The equation of state of the attractive Hubbard model on a chain with four-rings, hexagons and five sites per cell

Spin-½ electrons move on an infinite one-dimensional lattice with sites A, B, C, D and E in each cell. Each cell's bonds, with the far end's cell offset in brackets, are of four types:
  α: A–B
  β: A–C, A–E(1)
  γ: B–E, B–C(1)
  δ: D–E, D–C(1)
Coordination numbers are 3 for A, B, C and E, and 2 for D.

  H = −Σ_bonds t T_ij + Σ_sites U d_i,

with T_ij = Σ_σ (c†_iσ c_jσ + h.c.), n_i = n_i↑ + n_i↓ and d_i = n_i↑ n_i↓. Here t = 1 and U = −4. Let e(n) be the ground-state energy per site at n electrons per site. What do bounds on it prove about the chemical potential, the charge gap at n = 4/5 and phase separation?

Bounds are rounded outwards (lower ones down, upper ones up), and the lines' intercepts down; a tiny safety margin can shift even round values. Percentages come from the printed numbers.

Lower bounds come from Anderson's argument. In a symmetry-averaged state equivalent terms have equal means, so one cell of H − μ Σ n_i has the same mean as any cluster operator h with the same total coefficient for each type of term. That mean is at least the lowest level of h over all particle numbers, or the sum of these if several clusters share h. The equivalent sites are C ~ E. The coefficients are optimized on the sites A0 B1 D1 E1 (I) and A0 B0 E0 C1 (II), and then on A0 B0 C0 D0 E0 A1 C1 E1, there with T_ij and S_i·S_j allowed on further pairs (S_i the spin at i), in 19 s a point. Sites are named by position, so B1 is site B of cell 1. Upper bounds are from matrix-product states of bond dimension up to 56. The gap between the two is given relative to the energy that the upper bound gains over uncorrelated sites, filled at random so as to minimize just the on-site terms.

At n = 4/5, with sites numbered from 1 as listed, the coefficients on four sites, at μ = −2.2, round to
  h on I = −2 T_14 − 1.12 T_24 − 2 T_34 − 2.39 d_1 + 0.12 d_2 − 7.96 d_4 − 4 d_3 + 1.26 n_1 − 0.11 n_2 + 4.39 n_4 + 2.2 n_3.
  h on II = −T_12 − 0.88(T_23 + T_24)/2 − 1.61 d_1 − 4.12 d_2 − 0.04(d_3 + d_4)/2 + 0.94 n_1 + 2.31 n_2 + 0.01(n_3 + n_4)/2.
With 0, 1, 2, … electrons the lowest levels are about 0.00, −0.78, −3.111, −3.115, −3.119, −2.90, −2.97, 0.25, 1.25 on I; 0.00, −0.23, −0.956, −0.953, −0.961, −0.916, −0.930, 0.42, 0.75 on II. The proved minima give e ≥ [−3.1192 − 0.9609 − 2.2 × 4]/5 ≥ −2.577. Keeping more decimals of the minima gives −2.576.

The table's other lower bounds, including all those on 8 sites, come from separate certificates that are not shown. Unless stated otherwise, what follows uses the better lower bound in each row. Each certificate holds at every density, as a line of slope μ below e(n).
n | lower bound, 4 sites | lower bound, 8 sites | upper bound | uncorrelated sites | gap | the better bound's line
1/5 | −0.725 | −0.684 | −0.643 | −0.400 | 17% | −0.001 − 3.415n
2/5 | −1.449 | −1.321 | −1.251 | −0.800 | 16% | −0.105 − 3.042n
3/5 | −2.088 | −1.884 | −1.787 | −1.200 | 17% | −0.315 − 2.615n
4/5 | −2.576 | −2.367 | −2.259 | −1.600 | 16% | −0.587 − 2.226n
1 | −2.987 | −2.779 | −2.683 | −2.000 | 14% | −0.779 − 2n
6/5 | −3.376 | −3.167 | −3.059 | −2.400 | 16% | −1.039 − 1.774n
Exactly, e(0) = 0 and e(2) = −4.

Since e is convex, its slopes on either side of n lie between those of any chords to a lower and a higher density. The best chords give:
  n = 1/5: μ ≥ (−0.684 − 0)/0.2 ≥ −3.42 and μ ≤ (−1.251 + 0.684)/0.2 ≤ −2.83
  n = 2/5: μ ≥ (−1.321 − 0)/0.4 ≥ −3.31 and μ ≤ (−2.259 + 1.321)/0.4 ≤ −2.34
  n = 3/5: μ ≥ (−1.884 + 0.643)/0.4 ≥ −3.11 and μ ≤ (−2.683 + 1.884)/0.4 ≤ −1.99
  n = 4/5: μ ≥ (−2.367 + 1.251)/0.4 ≥ −2.79 and μ ≤ (−3.059 + 2.367)/0.4 ≤ −1.73
  n = 1: μ ≥ (−2.779 + 1.787)/0.4 ≥ −2.48 and μ ≤ (−3.059 + 2.779)/0.2 ≤ −1.40
  n = 6/5: μ ≥ (−3.167 + 2.259)/0.4 ≥ −2.27 and μ ≤ (−4 + 3.167)/0.8 ≤ −1.04
The charge gap at n = 4/5, the jump of the slope, is at most −1.73 + 2.79 = 1.06. Chords cannot show that it is positive.

If two densities coexist, e is linear between them. That rules out these pairs, and any that enclose them:
  0 and 3/5: mixed with weights 2/3 and 1/3, they have energy at least −0.628, but e(1/5) ≤ −0.643;
  1/5 and 4/5: mixed with weights 2/3 and 1/3, they have energy at least −1.245, but e(2/5) ≤ −1.251;
  2/5 and 6/5: mixed with weights 1/2 and 1/2, they have energy at least −2.244, but e(4/5) ≤ −2.259;
  1 and 2: mixed with weights 4/5 and 1/5, they have energy at least −3.024, but e(6/5) ≤ −3.059.

At a given μ the density minimizes e − μn. A line a + sn and a trial value Φ of e − μn then require a + (s − μ)n ≤ Φ.
  At μ = −3.1 the state with n = 1/5 reaches −0.023, so n ≥ (−0.023 + 0.001)/(−3.415 + 3.1) ≥ 0.06 and n ≤ (−0.023 + 0.315)/(−2.615 + 3.1) ≤ 0.61.
  At μ = −2.8 the state with n = 2/5 reaches −0.131, so n ≥ (−0.131 + 0.001)/(−3.415 + 2.8) ≥ 0.21 and n ≤ (−0.131 + 0.587)/(−2.226 + 2.8) ≤ 0.80.
  At μ = −2.4 the state with n = 3/5 reaches −0.347, so n ≥ (−0.347 + 0.105)/(−3.042 + 2.4) ≥ 0.37 and n ≤ (−0.347 + 0.779)/(−2 + 2.4) ≤ 1.08.
  At μ = −2.1 the state with n = 1 reaches −0.583, so n ≥ (−0.583 + 0.315)/(−2.615 + 2.1) ≥ 0.52 and n ≤ (−0.583 + 1.039)/(−1.774 + 2.1) ≤ 1.40.